Gap of a frustration-free condensate with 3 modes

N bosons with annihilators a, b, c have the Hamiltonian H/N, where H = B₁†B₁ + B₂†B₂ + 2B₃†B₃ + 2B₄†B₄ + B₅†B₅ and
B₁ = a² − b²
B₂ = a² − c²
B₃ = ab − ac
B₄ = ab − bc
B₅ = b² − c²
Bound the least nonzero level Δ as N → ∞.

All bounds are rounded outwards (lower ones down, upper ones up). The percentage width comes from the printed bounds.

H is a sum of positive terms hᵢⱼ, one for each pair of particles. On monomials in the creation operators it acts by differentiation, and is an integer matrix. Two particles: H = [[4,−2,−2], [−2,4,−2], [−2,−2,4]] on a²,b²,c²; H = [[4,−2,−2], [−2,2,0], [−2,0,2]] on ab,ac,bc. So a pair term has norm 6.

Upper bounds. A condensate φ on which every B vanishes has zero energy. Move one boson to an eigenvector of the weighted sum of ∇B∇Bᵀ/|φ|². That state is an eigenstate of H/N up to an error of order 1/√N, so each nonzero eigenvalue x is at least Δ. For example, by amplitudes a:b:c,
1:1:1 has [[10,−4,−6], [−4,10,−6], [−6,−6,12]]/3, x(3x − 14)(x − 6) = 0, so Δ ≤ 14/3.

Lower bounds. H² sums products of pair terms that coincide (≥ 0), share one particle (T) or are disjoint (R ≥ 0). If T + tR ≥ κH for n particles and some fixed t, averaging over the n-subsets of N particles gives T + tR(n − 3)/(N − 3) ≥ κH(N − 2)/(n − 2). For large N the left side is at most H², so Δ ≥ κ/(n − 2). For n = 3, κ is the least generalized eigenvalue away from the zero mode. On the class of connected states on which H acts:
a³,a²b,a²c,ab²,abc,ac²,b³,b²c,bc²,c³: H = [[12,0,0,−2,0,−2,0,0,0,0], [0,12,−4,0,−2,0,−6,0,−2,0], [0,−4,8,0,0,0,0,−2,0,−6], [−6,0,0,12,−2,−2,0,−4,0,0], [0,−4,0,−4,8,−4,0,0,−4,0], [−6,0,0,−2,−2,8,0,0,0,0], [0,−2,0,0,0,0,12,0,−2,0], [0,0,−2,−4,0,0,0,8,0,−6], [0,−2,0,0,−2,0,−6,0,8,0], [0,0,−2,0,0,0,0,−2,0,12]], T = [[96,0,0,−32,8,−24,0,8,0,0], [0,112,−56,8,−24,8,−96,8,−8,24], [0,−56,56,8,4,0,24,−8,8,−72], [−96,8,8,112,−24,−8,0,−56,8,24], [48,−48,8,−48,56,−32,48,8,−32,0], [−72,8,0,−8,−16,48,0,8,0,0], [0,−32,8,0,8,0,96,0,−24,0], [24,8,−8,−56,4,8,0,56,0,−72], [0,−8,8,8,−16,0,−72,0,48,0], [0,8,−24,8,0,0,0,−24,0,96]], (κ − 6)(κ − 12)(5κ³ − 67κ² + 192κ + 48)(71κ⁴ − 1534κ³ + 9728κ² − 14816κ − 10752) = 0, κ = −0.5275
That proves nothing.

Lower bounds on Δ as n grows. Knabe's version uses only the n-particle gap ε and the pair term's norm, and the other columns are κ/(n − 2):
n | largest matrix | gap ε of H ≥ | Knabe (ε − 6)/(n − 2) | t = 0 | t = 1 | t = 100 | seconds
3 | 10 | 3.255 | none | fails (≈ −0.53) | fails (≈ −0.53) | fails (≈ −0.53) | 0.02
4 | 15 | 7.275 | 51/80 | fails (≈ −0.16) | 1.64 | 3.81 | 0.02
5 | 21 | 13.05 | 47/20 | 1.33 | 3.15 | 4.6587 | 0.03
7 | 36 | 27.25 | 17/4 | 1.97 | 4.39 | 4.6627 | 0.03
10 | 66 | 41.31 | 4.41 | 2.31 | 4.49 | 4.6644 | 0.04
15 | 136 | 64.68 | 4.51 | 2.51 | 4.56 | 4.6653 | 0.09
25 | 351 | 111.3 | 4.57 | 2.66 | 4.607 | 4.66595 | 0.6

So 4.66595 ≤ Δ ≤ 14/3, a width of 0.015% of the upper bound. A worst state (uncertified) at n = 25, t = 100 has mean composition 34:34:32%, against 33:33:33% (100% in all before rounding) for the best condensate above.